An acceptor in a cubic valence band

The Luttinger parameters are γ₁ = 1, γ₂ = 0.1 and γ₃ = 0.2. With spin-3/2 matrices J, in effective atomic units, H = 0.625p² − 0.1Σ_a p_a²J_a² − 0.2Σ_(a<b) p_ap_b(J_aJ_b + J_bJ_a) − 1/r. Enclose E, the lowest level with F_z = L_z + J_z ≡ 1/2 mod 4 and even parity, in the 3D continuum.

Bounds, including intermediate ones, are rounded outwards (lower ones down, upper ones up). Gaps and percentages come from the printed numbers.

The bands' inverse masses are 0.8 and 1.2 along [001], and 0.6 and 1.4 along [111]. The kinetic energy is ½p·Gp for a 12×12 matrix G, whose symmetric choice has eigenvalues 0.3394 (×4), 1.061 (×4), 1.4 (×2) and 1.8 (×2). The momenta commute, so −0.03iε_abc J_c + 0.13iε_abc J_c³ can be added to G_ab for free, which makes them 0.5957 (×4), 0.6080 (×4), 1.20125 (×2) and 2.39125 (×2).

The kinetic energy is at least 0.2975p², and the sector's lowest Coulomb level has n = 1, so E ≥ −1/(2·0.595·1²) ≥ −0.8404. From above, the trial function e^(−λr) with nℓ, m, spin = 1s, 0, 1/2 has ⟨H⟩ = 0.5λ² − λ, and λ = 1 gives E ≤ −0.5.

To prove E ≥ ε, show that H − ε has no negative eigenvalue. For a share t of the kinetic energy, write H − ε = [t(p² + λ²)/2 − 1/r] + W. The bracket is diagonal in the Sturmians, which are Coulomb functions with the common exponent λ and ⟨1/r⟩ = 1. Its entries are tλn − 1, with n = radial nodes + ℓ + 1, so only the first few are negative. W is a sum of squares ‖Xψ‖². Projecting each Xψ on a few Sturmians can only lower it, and leaves a finite matrix (Bazley–Fox).

Take t = 0.59, λ = 1.45 and ε = −0.6203, so that W = ½p·(G − 0.59)p + 0.0000625. Drop the last term, which is positive. Let c₁ to c₈ be ψ's coefficients on (nℓ, m, spin) = (1s, 0, 1/2), (2s, 0, 1/2), (3s, 0, 1/2), (3d, 2, −3/2), (3d, 1, −1/2), (3d, 0, 1/2), (3d, −1, 3/2), (3d, −2, −3/2). The bracket is nonnegative on all others, and on these it gives
  −0.1445c₁² + 0.711c₂² + 1.5665c₃² + 1.5665c₄² + 1.5665c₅² + 1.5665c₆² + 1.5665c₇² + 1.5665c₈².
Projected on n ≤ 2, the term in p·(G − t)p adds
  0.2229(c₁ − (√3/3)c₃ + (20√3/41)c₄ − (20√6/123)c₆ + (80√3/123)c₇ − (20√3/123)c₈)²
  + 0.4961(c₄ − 0.7562c₅ + 0.4613c₆ − 0.4278c₇ + 0.1069c₈)²
  + 0.05025(c₅ − 1.769c₆ + 0.5550c₇ + 0.7984c₈)²
  + 0.07155(c₆ − 0.09998c₇ − 0.4160c₈)²
  + 0.01385(c₇ − 0.1811c₈)²
  + 0.01606(c₈)².
The sum has the diagonal 0.0784, 0.711, 1.64, 2.22, 1.90, 1.94, 1.97, 1.65. Eliminating c₈ down to c₁ gives the pivots 1.65, 1.97, 1.90, 1.85, 2.14, 1.62, 0.711, 0.020. With no negative pivots, E ≥ −0.6203.

Now every square is projected on n ≤ N + 1 and ℓ ≤ max ℓ + 1. The upper bound is Rayleigh–Ritz's on n ≤ N, with its own λ, and both are checked in interval arithmetic.
N | max ℓ | functions | λ | t | lower | upper | gap/binding | seconds, given λ
1 | 0 | 1 | 1.4 | 0.59 | −0.601 | −0.500 | 0.18 | 0.06
2 | 1 | 2 | 1.4 | 0.59 | −0.583 | −0.500 | 0.15 | 0.07
3 | 2 | 8 | 1.4 | 0.57 | −0.569 | −0.5522 | 0.030 | 0.08
5 | 4 | 29 | 1.4 | 0.57 | −0.5610 | −0.55642 | 0.0082 | 0.05
7 | 5 | 59 | 1.4 | 0.57 | −0.5589 | −0.55693 | 0.0035 | 0.06
10 | 6 | 156 | 1.4 | 0.56 | −0.55787 | −0.55707 | 0.0014 | 0.1
14 | 7 | 268 | 1.4 | 0.56 | −0.55743 | −0.55710 | 5.9e-4 | 0.3
20 | 8 | 640 | 1.4 | 0.56 | −0.55724 | −0.55711 | 2.3e-4 | 1
The binding energy obeys 0.55711 ≤ −E ≤ 0.55724, and relative gaps use its lower end. The earlier lower bounds fall short of the best upper one by 51% (G's least eigenvalue) and 11% (the worked projection).

Keeping only the lowest angular momenta, at N = 14 and the same λ, with t searched afresh:
max ℓ | its weight in ψ at N = 20 (uncertified) | lower | upper
0 | 0.9509 | −0.5665 | −0.499
2 | 0.0488 | −0.55757 | −0.55657
4 | 2.8e-4 | −0.55743 | −0.55708

The best Ritz function's moments (uncertified), with the first trial's in brackets, are ⟨1/r⟩ ≈ 1.11 (1.00), ⟨r⟩ ≈ 1.37 (1.50), ⟨p²⟩ ≈ 1.37 (1.00), ⟨J_z⟩ ≈ 0.493 (0.500) and ⟨J_z²⟩ ≈ 0.341 (0.250).

Other levels, bounded the same way:
sector | level | lower | upper | level − E ≥ | ≤
F_z ≡ 3/2 mod 4, even | 1 | −0.55734 | −0.55711 | −0.00023 | 0.00013
F_z ≡ 3/2 mod 4, odd | 1 | −0.17898 | −0.17897 | 0.37813 | 0.37827
F_z ≡ 1/2 mod 4, odd | 1 | −0.17898 | −0.17897 | 0.37813 | 0.37827

Varying a factor on γ₂ and γ₃:
factor | binding at least | at most
0.3 | 0.50457 | 0.50476
0.6 | 0.51892 | 0.51912
0.9 | 0.54509 | 0.54532
1 | 0.55711 | 0.55724